Sums of squares for the XY Kondo necklace

Each cell n ∈ ℤ has two spins ½, with Pauli matrices (Xₙ, Yₙ, Zₙ) and (X′ₙ, Y′ₙ, Z′ₙ), and

H = Σₙ [XₙXₙ₊₁ + YₙYₙ₊₁ − XₙX′ₙ − YₙY′ₙ − ZₙZ′ₙ].

Bound the ground-state energy per cell, e, by writing H as a constant plus squares.

Bounds are rounded outwards (lower ones down, upper ones up), but values after ≈ are rounded to the nearest. Gaps come from the printed numbers.

Term by term, e ≥ −5. Anticommuting terms do better: (X₁X₂ + Y₂Y₃ − Z₂Z′₂)² = 3, which leaves −X₁X′₁ and −Y₁Y′₁, so e ≥ −√3 − 1 − 1 ≥ −3.733.

A square A†A has a nonnegative mean, and a Pauli string's lies in [−1, 1]. Write ≃ for equality once summed over translates.
A = 3 + 2X₁X₂ + 2Y₂Y₃ has A†A = 17 + 12X₁X₂ + 12Y₂Y₃ ≃ 17 + 12X₁X₂ + 12Y₁Y₂.
B = 1 − X₁X′₁ − Y₁Y′₁ − Z₁Z′₁ has B†B = 4 − 4X₁X′₁ − 4Y₁Y′₁ − 4Z₁Z′₁.
The summand of H is then ≃ (1/12) A†A + (1/4) B†B − 29/12, so e ≥ −29/12 ≈ −2.4167.

A better choice:
C = 9 + 3X′₁X₂ − 3Y₂Y′₂ − Z₂Z′₂ + 5X₁X₂ + 5Y₂Y₃ has C†C = 150 + 30X₁X′₁ + 54X′₁X₂ − 6X₂X′₂ − 54Y₂Y′₂ − 18Z₂Z′₂ − 30Y′₂Y₃ + 90X₁X₂ + 90Y₂Y₃ ≃ 150 + 24X₁X′₁ − 54Y₁Y′₁ − 18Z₁Z′₁ + 54X′₁X₂ − 30Y′₁Y₂ + 90X₁X₂ + 90Y₁Y₂.
D = 11 + 3Y′₁Y₂ − 3X₂X′₂ − Z₂Z′₂ + 6Y₁Y₂ + 6X₂X₃ has D†D = 212 + 36Y₁Y′₁ + 66Y′₁Y₂ − 66X₂X′₂ − 6Y₂Y′₂ − 22Z₂Z′₂ − 36X′₂X₃ + 132Y₁Y₂ + 132X₂X₃ ≃ 212 − 66X₁X′₁ + 30Y₁Y′₁ − 22Z₁Z′₁ − 36X′₁X₂ + 66Y′₁Y₂ + 132X₁X₂ + 132Y₁Y₂.
E = 4 − 5X₂X′₂ − 2Z₂Z′₂ − 3X₁X₂ + 4Y₁Y₂ + X₂X₃ has E†E = 71 − 40X₂X′₂ − 20Y₂Y′₂ − 16Z₂Z′₂ − 10X′₂X₃ − 24X₁X₂ + 32Y₁Y₂ + 24Z₁Z₂ + 8X₂X₃ + 30X₁X′₂ − 6X₁X₃ ≃ 71 − 40X₁X′₁ − 20Y₁Y′₁ − 16Z₁Z′₁ − 10X′₁X₂ − 16X₁X₂ + 32Y₁Y₂ + 24Z₁Z₂ + 30X₁X′₂ − 6X₁X₃.
F = 11 − 7X₂X′₂ − 8Y₂Y′₂ − 7Z₂Z′₂ + X₁X₂ + 2X₂X₃ + 2Y₂Y₃ has F†F = 292 − 266X₂X′₂ − 274Y₂Y′₂ − 266Z₂Z′₂ − 28X′₂X₃ − 32Y′₂Y₃ + 22X₁X₂ + 44X₂X₃ + 44Y₂Y₃ − 8Z₂Z₃ − 14X₁X′₂ + 4X₁X₃ ≃ 292 − 266X₁X′₁ − 274Y₁Y′₁ − 266Z₁Z′₁ − 28X′₁X₂ − 32Y′₁Y₂ + 66X₁X₂ + 44Y₁Y₂ − 8Z₁Z₂ − 14X₁X′₂ + 4X₁X₃.
The summand of H is then ≃ 0.0041 C†C + 0.00336 D†D + 0.001 E†E + 0.00314 F†F − 2.3152 − 0.0014 X₁X′₁ + 0.00096 Y₁Y′₁ − 0.00104 Z₁Z′₁ − 0.00252 X′₁X₂ + 0.00172 Y′₁Y₂ − 0.00376 X₁X₂ + 0.01732 Y₁Y₂ + 0.00112 Z₁Z₂ + 0.01396 X₁X′₂ − 0.00656 X₁X₃, so e ≥ −2.36556, after subtracting the sizes of the leftover strings.

Matrix-product states of bond dimension χ give e ≤ −2.136 (χ = 2), −2.163 (χ = 4), −2.166 (χ = 8) and −2.167 (χ = 32). From its unrounded means, the best has ⟨C†C⟩ = 14.8, ⟨D†D⟩ = 21, ⟨E†E⟩ = 12 and ⟨F†F⟩ = 7.4. With their weights these contribute 0.061 + 0.071 + 0.012 + 0.023 = 0.167 to its excess of about 0.199 over −2.36556, and the leftover strings the rest. The best product state found has −2.000, which puts the correlation energy at about 0.167. Gaps to −2.167 below are fractions of that.

A semidefinite program finds the best squares built from all strings, of limited length, in a window of sites (ordered 1, 1′, 2, …), with leftover terms of H bounded by their size:

most factors | most sites spanned | window | strings | e ≥ | gap | time
1 | 1 | 4 | 13 | −5 | 17× | 0.01 s
1 | 1 | 12 | 37 | −5 | 17× | 0.01 s
2 | 2 | 4 | 40 | −2.604 | 262% | 0.01 s
2 | 2 | 10 | 112 | −2.434 | 160% | 0.05 s
2 | 3 | 6 | 100 | −2.268 | 60% | 0.04 s
3 | 3 | 4 | 112 | −2.604 | 262% | 0.03 s
3 | 3 | 6 | 208 | −2.257 | 54% | 0.2 s
2 | 3 | 10 | 184 | −2.222 | 33% | 0.3 s
3 | 3 | 8 | 304 | −2.224 | 34% | 1 s
3 | 4 | 6 | 397 | −2.255 | 53% | 0.6 s
4 | 4 | 6 | 640 | −2.255 | 53% | 2 s

So −2.222 ≤ e ≤ −2.167. The lower bound comes from the row (2, 3, 10), by a separate certificate that is not printed.

uncertified mean | best row's optimum | trial state
XₙXₙ₊₁ | −0.629 | −0.683
YₙYₙ₊₁ | −0.629 | −0.516
XₙX′ₙ | 0.468 | 0.605
YₙY′ₙ | 0.468 | 0.377
ZₙZ′ₙ | 0.029 | −0.014
X′ₙXₙ₊₁ | −0.518 | −0.625
Y′ₙYₙ₊₁ | −0.518 | −0.404
ZₙZₙ₊₁ | −0.322 | −0.271
XₙX′ₙ₊₁ | −0.529 | −0.625